A ring of 17 squares around 1/2 of a flux quantum

· A B C D ·
E F ○ ○ G H
I ○ ○ J K L
M N O P Q ·

A flux f = 1/2 threads the hole ○, and the lettered unit squares are field-free, with Neumann walls. Bound the lowest eigenvalue λ₁ of the continuum magnetic Laplacian.

Bounds, including those on the difference between two levels, are rounded outwards (lower ones down, upper ones up). Gaps and that difference come from the printed bounds.

For an upper bound, let ψ have constant modulus, and let its phase change only across the strips from the hole to the outside: B, C, I, N and O of length 1; AF, EF, GH and JP of length 2; JKL of length 3. They cross at right angles in F and J, and add like resistors, to Σ1/length = 22/3, so λ₁ ≤ π²/(17×22/3) ≤ 0.0792.

From below, split ψ into its means on the squares and a remainder, which costs at least π². That gives 1/λ₁ ≤ 1/a + 1/π², where a is the lowest level of the squares' graph Laplacian, with the phase π on MN. Less 0.0354, that matrix has these Gaussian pivots:

square | neighbours | diagonal | pivot
A | B F | 1.9646 | 1.965
B | A C | 1.9646 | 1.456
C | B D | 1.9646 | 1.278
D | C G | 1.9646 | 1.182
E | F I | 1.9646 | 1.965
F | A E | 1.9646 | 0.609
G | D H K | 2.9646 | 2.030
H | G L | 1.9646 | 1.472
I | E M | 1.9646 | 1.006
J | K P | 1.9646 | 1.965
K | G J L Q | 3.9646 | 2.782
L | H K | 1.9646 | 0.633
M | I N | 1.9646 | 0.940
N | M O | 1.9646 | 0.901
O | N P | 1.9646 | 0.854
P | J O Q | 2.9646 | 1.275
Q | K P | 1.9646 | 0.00011

All 17 are positive, so a > 0.0354 and λ₁ ≥ 0.0352. On Crouzeix–Raviart triangles of diameter h:

h | edges | Liu's bound | linear Ritz | gap/Ritz | time
1 | 117 | 0.0409 | 0.0518 | 21% | 10 ms
1/2 | 438 | 0.0434 | 0.0478 | 9.2% | 20 ms
1/4 | 1692 | 0.0445 | 0.0463 | 3.9% | 40 ms
1/8 | 6648 | 0.04504 | 0.04574 | 1.5% | 0.2 s

Given Liu's bound on a higher level, Lehmann–Goerisch with quartic elements encloses two.

f | graph bound | given | λ₁ | λ₂ | strips' bound
1/12 | 0.00125 | λ₃ ≥ 0.313 | 0.001587 to 0.001588 | 0.1742 to 0.1743 | π²/4488 ≤ 0.00220
1/6 | 0.00502 | λ₃ ≥ 0.343 | 0.006325 to 0.006326 | 0.1529 to 0.1530 | π²/1122 ≤ 0.00880
1/4 | 0.0111 | λ₃ ≥ 0.38 | 0.01412 to 0.01413 | 0.1284 to 0.1285 | 3π²/1496 ≤ 0.0198
1/3 | 0.0194 | λ₃ ≥ 0.421 | 0.02472 to 0.02473 | 0.1045 to 0.1046 | 2π²/561 ≤ 0.0352
5/12 | 0.0291 | λ₃ ≥ 0.46 | 0.03716 to 0.03717 | 0.08384 to 0.08385 | 25π²/4488 ≤ 0.0550
1/2 | 0.0352 | λ₃ ≥ 0.481 | 0.04537 to 0.04538 | 0.07282 to 0.07283 | 3π²/374 ≤ 0.0792

At f = 1/2 they avoid crossing by 0.0274 to 0.0275, and the lower quartic state has these probabilities, in percent and uncertified:

   ·  1.1  2.7  5.5  7.9    ·
<0.1  0.3    ○    ○  9.6 10.5
 0.5    ○    ○  9.8 10.4 10.9
 1.7  3.5  6.4  9.0 10.2    ·